Two-mode Rabi model with a Stark term and a Kerr term: third level of a sector

A doublet (σz = ±1, σ₊ = σ₋† = |↑⟩⟨↓|) couples to untruncated oscillators a and b. In units of a's quantum,
H = a†a + b†b + 2.5σz − 0.25σz a†a + 0.02a†²a² + 0.3(ab + a†b†)(σ₊ + σ₋).
Enclose the third-lowest eigenvalue E among the states that H connects to |0,1,↓⟩ (no quanta in a, one in b).

Bounds are rounded outwards (lower ones down, upper ones up). Gaps and percentage errors come from the printed numbers.

abσ₊ annihilates |0,1,↓⟩, and a†b†σ₊ and a†b†σ₋ alternately generate |0,1,↓⟩, |1,2,↑⟩, |2,3,↓⟩, |3,4,↑⟩, |4,5,↓⟩, …. In this chain d(n) = ⟨n|H|n⟩ and β(n) = ⟨n−1|H|n⟩², counting sites from 0.
|2j,2j+1,↓⟩: d(2j) = 2j + (2j+1) − 2.5 + 0.25(2j) + 0.02(2j)(2j−1) = 0.08j² + 4.46j − 1.5, β(2j) = 0.09(2j+1)(2j).
|2j+1,2j+2,↑⟩: d(2j+1) = (2j+1) + (2j+2) + 2.5 − 0.25(2j+1) + 0.02(2j+1)(2j) = 0.08j² + 3.54j + 5.25, β(2j+1) = 0.09(2j+2)(2j+1).
Thus d = −1.5, 5.25, 3.04, 8.87, 7.74, 12.65, 12.6, 16.59, … and β = 0, 0.18, 0.54, 1.08, 1.8, 2.7, 3.78, 5.04, ….

For any weight q > 0, a link can lower the energy by at most qψ(n)² + (β/q)ψ(n−1)², by a completed square. So H ≥ diag R, with R(n) = d(n) − q(n) − β(n+1)/q(n+1) and q(0) = 0. For the tail, q(2j) = 0.3(2j+1) and q(2j+1) = 0.8(2j+2) give, for n ≥ 1,
R(2j) = 0.08j² + 4.46j − 1.5 − 0.3(2j+1) − 0.1125(2j+1) = 0.08j² + 3.635j − 1.9125,
R(2j+1) = 0.08j² + 3.54j + 5.25 − 0.8(2j+2) − 0.3(2j+2) = 0.08j² + 1.34j + 3.05.
Beyond site 6, R(n) ≥ R(7) = 7.79 ≥ x = 5.463, so there the pivots of H − x, eliminated inwards by p(n) = d(n) − x − β(n+1)/p(n+1), are at least q(n). From q(7) = 6.4, rounding down:
p(6): 7.137 − 5.04/6.4 → 6.349
p(5): 7.187 − 3.78/6.349 → 6.591
p(4): 2.277 − 2.7/6.591 → 1.867
p(3): 3.407 − 1.8/1.867 → 2.442
p(2): −2.423 − 1.08/2.442 → −2.866
p(1): −0.213 + 0.54/2.866 → −0.025
p(0): −6.963 + 0.18/0.025 → 0.237
With two negative pivots, Sylvester's law of inertia allows at most two levels below x, so E ≥ 5.463.

Cutting the chain after site 6 can only raise each level (Ritz). At x = 5.465, rounding up:
p(6): 7.135 → 7.135
p(5): 7.185 − 3.78/7.135 → 6.656
p(4): 2.275 − 2.7/6.656 → 1.87
p(3): 3.405 − 1.8/1.87 → 2.443
p(2): −2.425 − 1.08/2.443 → −2.867
p(1): −0.215 + 0.54/2.867 → −0.026
p(0): −6.965 + 0.18/0.026 → −0.041
Three are negative, so E < 5.465.

Likewise, with more digits and enough sites to converge, for levels 1 to 4:
level | uncoupled | lower | upper
1 | −1.5 | −1.5271 | −1.5270
2 | 3.04 | 2.6508 | 2.6509
3 | 5.25 | 5.4642 | 5.4643
4 | 7.74 | 6.5622 | 6.5623
Levels 3 and 4 stay at least 1.09 apart.

Levels 2 to 4 have the mean spacing D ≈ 1.96. Each row is a separate certificate, whose pivots keep more digits than the worked ones.
last site kept | lower (pivots) | upper (chain cut there) | gap/D | time
2 | 4.47 (tail) | 5.50 | 0.53 | 3 ms
3 | 5.461 | 5.473 | 0.0061 | 2 ms
4 | 5.4632 | 5.4661 | 0.0015 | 3 ms
5 | 5.46366 | 5.46441 | 3.8e-4 | 4 ms
7 | 5.4642277 | 5.4642315 | 1.9e-6 | 3 ms
8 | 5.464230748 | 5.464230814 | 3.4e-8 | 3 ms
(tail): set by the least R further out.

The uncertified eigenvector's largest weights are 91.9% on |1,2,↑⟩ and 6.0% on |2,3,↓⟩, with ⟨a†a⟩ ≈ 1.10, ⟨b†b⟩ ≈ 2.10 and ⟨σz⟩ ≈ 0.861. Second-order perturbation theory about site 1 gives 5.25 + 0.18/6.75 + 0.54/2.21 ≈ 5.521, which is too high by 2.9% of D.